Temple's bound for an excited level of Li₃H₃¹¹⁺ as a piece of the triangular lattice

Nuclei 1–6, of charges 3, 1, 3, 1, 1, 3, are fixed in the xy plane at (0,0), (1,1), (1,3), (2,2), (3,1) and (5,1), with x in units of 0.6 and y in units of 0.6√3. An electron in ℝ³, at distances r₁, …, r₆ from them, has H = −½Δ − 3/r₁ − 1/r₂ − 3/r₃ − 1/r₄ − 1/r₅ − 3/r₆ in atomic units. We enclose the lowest level E that transforms like z under C₃h, about the centroid, from a trial function's mean ⟨H⟩ and variance σ².

Bounds are rounded outwards (lower ones down, upper ones up), and gaps come from the printed numbers. Each basis's ⟨H⟩ and Eckart's numerator are rounded up, and ρ and Eckart's denominator down.

The point group C₃h makes the sites within {1,3,6} and {2,4,5} equivalent. The distances, which the sums use unrounded, are
site | to 1 | to 2 | to 3 | to 4 | to 5 | to 6 | others' charge/distance, summed
1 | 0 | 1.2 | 3.17 | 2.4 | 2.08 | 3.17 | 3.62
2 | 1.2 | 0 | 2.08 | 1.2 | 1.2 | 2.4 | 6.86

All trial functions below have E's symmetry. If ρ is at most the next level of that symmetry, then ⟨(H−E)(H−ρ)⟩ ≥ 0, so E ≥ ⟨H⟩ − σ²/(ρ − ⟨H⟩) once ⟨H⟩ < ρ. Birman–Schwinger with N Sturmian shells on each of the 6 sites and a bounded tail certifies these floors under the first three such levels:
N | lowest | second | third | time
2 | −10.2 | −8.81 | −8.01 | 20 ms
4 | −5.80 | −5.03 | −4.05 | 30 ms
6 | −5.23 | −4.04 | −3.37 | 40 ms
8 | −5.20 | −3.79 | −3.27 | 90 ms
12 | −5.19 | −3.73 | −3.24 | 0.6 s
16 | −5.181 | −3.715 | −3.229 | 4.0 s
So take ρ = −3.72.

Now give each site Gaussians with exponents 0.03×2.5ʲ, j = 0–16 for p, 0–7 for d and 2–5 for f, and keep their combinations of that symmetry; the interval integrals take 14 s. Temple uses the Ritz vector, and Lehmann's bound is Temple's maximized over the basis, which grows in j or in angular momentum, whichever gives the smaller σ². The split is the percentage of σ² within 0.06 of a site, from 0.06 to 0.6, and beyond 0.6 (uncertified).
basis | size | ⟨H⟩ | σ² ≤ | split | Temple | Lehmann | its gap/(−E)
p, j≤4 | 10 | −5.1648 | 0.151 | <1/65/35 | −5.270 | −5.240 | 1.5%
p, j≤6 | 14 | −5.1724 | 0.0570 | 2/38/60 | −5.212 | −5.209 | 0.71%
pd, j≤6 | 42 | −5.17881 | 0.0215 | 7/57/36 | −5.1936 | −5.1885 | 0.19%
pd, j≤8 | 50 | −5.17892 | 0.00975 | 6/18/76 | −5.1857 | −5.1846 | 0.11%
pdf, j≤8 | 74 | −5.179942 | 0.00128 | 53/33/14 | −5.18082 | −5.18070 | 0.015%
pdf, j≤11 | 80 | −5.179944 | 0.000252 | 7/21/72 | −5.18012 | −5.18011 | 0.0032%
pdf, j≤16 | 90 | −5.179944 | 0.000235 | <1/23/77 | −5.18011 | −5.18010 | 0.0030%
In the last row Temple's bound is 0.000235/1.46 ≈ 0.00016 under ⟨H⟩, and beats the Sturmian floor −5.181.

Raising the top exponent from 46 to 715 divides σ² by 5.1 and lifts Temple's bound by 0.00070, while the unrounded ⟨H⟩ moves by 1×10⁻⁶. In the row pd, j≤6, Lehmann's vector cuts Temple's error, measured from −5.179944, 1.6-fold although only 91% of it is the wanted state; 9% is the last row's second Ritz state, at −3.71.

Leaving out some of the 90 functions moves the two unrounded bounds as follows:
left out | ⟨H⟩ rises by | Lehmann falls by
j>8 | 1.4×10⁻⁶ | 0.00060
exponents up to 0.075 | 3.5×10⁻⁶ | 1.2×10⁻⁵
d | 0.00094 | 0.0053
f | 0.0010 | 0.0040
those on {1,3,6} | 0.0085 | 0.013
those on {2,4,5} | 0.086 | 0.028

The second level's floor from N = 2, −8.81, is under E itself and can't serve as ρ. With ρ = −5.03 from N = 4, Temple's last gap would be 0.0016 in place of 0.00016. Lehmann's method with two levels under ρ = −3.23 gives E ≥ −5.18006. Its floor for the second level of this symmetry, with the second Ritz value, puts that level in [−3.7126, −3.7112], which is [1.4673, 1.4689] above E. By Eckart's inequality, at most (⟨H⟩ − E)/(ρ − E) ≤ 0.00012/1.46 ≤ 8.3×10⁻⁵ of the last Ritz vector's squared norm lies outside the true state. Altogether −5.18006 ≤ E ≤ −5.179944.